Josephson-coupled rotors on a tree of six sites

Each site has an angle θᵢ of period 2π, with Lᵢ = −i∂/∂θᵢ and θᵢⱼ = θᵢ − θⱼ. Enclose the lowest eigenvalue E₀ of
  (a) H = 3L₁² + 3L₂² + L₃² + 2L₄² + 2L₅² + 2L₆² − 20 cos θ₁₂ − 60 cos θ₂₃ − 20 cos θ₃₄ − 60 cos θ₃₅ − 60 cos θ₃₆
  (b) H = 3L₁² + L₂² + L₃² + 3L₄² + L₅² + L₆² − 12 cos θ₁₂ − 60 cos θ₂₃ − 8 cos θ₃₄ − 60 cos θ₃₅ − 8 cos θ₃₆
  (c) H = L₁² + L₂² + 3L₃² + 3L₄² + 2L₅² + 3L₆² − 40 cos θ₁₂ − 30 cos θ₂₃ − 30 cos θ₃₄ − 30 cos θ₃₅ − 30 cos θ₃₆
  (d) H = 2L₁² + 3L₂² + L₃² + 3L₄² + 3L₅² + 3L₆² − 60 cos θ₁₂ − 20 cos θ₂₃ − 20 cos θ₃₄ − 40 cos θ₃₅ − 20 cos θ₃₆

Bounds are rounded outwards (lower ones down, upper ones up). Percentages come from the rounded numbers as printed.

(a) For positive ψ, the least value of Hψ/ψ is a lower bound (Barta). Take ln ψ = (1/2) cos θ₁₂ + 2 cos θ₂₃ + cos θ₃₄ + 2 cos θ₃₅ + (5/2) cos θ₃₆. With aᵢⱼ for its coefficients and sᵢ = Σⱼ aᵢⱼ, Lᵢ²ψ/ψ = Σⱼ aᵢⱼ cos θᵢⱼ − (Σⱼ aᵢⱼ sin θᵢⱼ)², and by Cauchy–Schwarz the square is at most sᵢΣⱼ aᵢⱼ sin²θᵢⱼ. The sites have s = 1/2, 5/2, 15/2, 1, 2, 5/2. For H = Σ CᵢLᵢ² − Σ Jᵢⱼ cos θᵢⱼ, a bond with cosine c then contributes at least −aᵢⱼ(Cᵢsᵢ + Cⱼsⱼ)(1 − c²) − [Jᵢⱼ − aᵢⱼ(Cᵢ + Cⱼ)]c:
  1–2: −(9/2)(1 − c²) − 17c ≥ −17, at c = 1
  2–3: −30(1 − c²) − 52c ≥ −788/15, at c = 13/15
  3–4: −(19/2)(1 − c²) − 17c ≥ −325/19, at c = 17/19
  3–5: −23(1 − c²) − 54c ≥ −54, at c = 1
  3–6: −(125/4)(1 − c²) − (105/2)c ≥ −533/10, at c = 21/25
Adding the minima, E₀ ≥ −193.9386.

For an upper bound, take cos⁴(θ₁₂/2) cos¹⁰(θ₂₃/2) cos⁶(θ₃₄/2) cos¹²(θ₃₅/2) cos¹²(θ₃₆/2). These bonds form a tree, so their angles are independent. A power n has ⟨cos θ⟩ = n/(n + 1), and adds n²/(8n − 4) to ⟨L²⟩ at each end. So ⟨H⟩ = 6·(4/7) + 4·(25/19) + 3·(9/11) + 3·(36/23) + 3·(36/23) − 20·(4/5) − 60·(10/11) − 20·(6/7) − 60·(12/13) − 60·(12/13) ≤ −177.9199.

Hence −193.9386 ≤ E₀ ≤ −177.9199, a gap of 38% of the trial energy's height above the classical minimum (220 − 177.9199 = 42.0801).

(b) Take ln ψ = cos θ₁₂ + (5/2) cos θ₂₃ + (1/2) cos θ₃₄ + 3 cos θ₃₅ + (1/2) cos θ₃₆. The sites have s = 1, 7/2, 13/2, 1/2, 3, 1/2. The bonds give
  1–2: −(13/2)(1 − c²) − 8c ≥ −233/26, at c = 8/13
  2–3: −25(1 − c²) − 55c ≥ −55, at c = 1
  3–4: −4(1 − c²) − 6c ≥ −25/4, at c = 3/4
  3–5: −(57/2)(1 − c²) − 54c ≥ −2055/38, at c = 18/19
  3–6: −(7/2)(1 − c²) − 7c ≥ −7, at c = 1
Adding the minima, E₀ ≥ −131.2905.

For an upper bound, take cos⁴(θ₁₂/2) cos¹⁴(θ₂₃/2) cos⁴(θ₃₄/2) cos¹⁴(θ₃₅/2) cos⁴(θ₃₆/2). So ⟨H⟩ = 4·(4/7) + 2·(49/27) + 4·(4/7) + 2·(49/27) + 2·(4/7) − 12·(4/5) − 60·(14/15) − 8·(4/5) − 60·(14/15) − 8·(4/5) ≤ −121.4264.

Hence −131.2905 ≤ E₀ ≤ −121.4264, a gap of 37% of the trial energy's height above the classical minimum (148 − 121.4264 = 26.5736).

(c) Take ln ψ = 3 cos θ₁₂ + (1/2) cos θ₂₃ + cos θ₃₄ + cos θ₃₅ + cos θ₃₆. The sites have s = 3, 7/2, 7/2, 1, 1, 1. The bonds give
  1–2: −(39/2)(1 − c²) − 34c ≥ −2677/78, at c = 34/39
  2–3: −7(1 − c²) − 28c ≥ −28, at c = 1
  3–4, 3–6: −(27/2)(1 − c²) − 24c ≥ −145/6, at c = 8/9
  3–5: −(25/2)(1 − c²) − 25c ≥ −25, at c = 1
Adding the minima, E₀ ≥ −3527/26 ≥ −135.6539.

For an upper bound, take cos¹²(θ₁₂/2) cos⁶(θ₂₃/2) cos⁶(θ₃₄/2) cos⁶(θ₃₅/2) cos⁶(θ₃₆/2). So ⟨H⟩ = 2·(36/23) + 4·(9/11) + 6·(9/11) + 5·(9/11) + 6·(9/11) − 40·(12/13) − 30·(6/7) − 30·(6/7) − 30·(6/7) − 30·(6/7) ≤ −119.4679.

Hence −135.6539 ≤ E₀ ≤ −119.4679, a gap of 40% of the trial energy's height above the classical minimum (160 − 119.4679 = 40.5321).

(d) Take ln ψ = 2 cos θ₁₂ + (1/2) cos θ₂₃ + cos θ₃₄ + 2 cos θ₃₅ + cos θ₃₆. The sites have s = 2, 5/2, 9/2, 1, 2, 1. The bonds give
  1–2: −23(1 − c²) − 50c ≥ −50, at c = 1
  2–3: −6(1 − c²) − 18c ≥ −18, at c = 1
  3–4, 3–6: −(15/2)(1 − c²) − 16c ≥ −16, at c = 1
  3–5: −21(1 − c²) − 32c ≥ −697/21, at c = 16/21
Adding the minima, E₀ ≥ −2797/21 ≥ −133.1905.

For an upper bound, take cos⁸(θ₁₂/2) cos⁶(θ₂₃/2) cos⁶(θ₃₄/2) cos⁸(θ₃₅/2) cos⁶(θ₃₆/2). So ⟨H⟩ = 5·(16/15) + 4·(9/11) + 4·(9/11) + 4·(16/15) + 4·(9/11) − 60·(8/9) − 20·(6/7) − 20·(6/7) − 40·(8/9) − 20·(6/7) ≤ −120.8992.

Hence −133.1905 ≤ E₀ ≤ −120.8992, a gap of 31% of the trial energy's height above the classical minimum (160 − 120.8992 = 39.1008).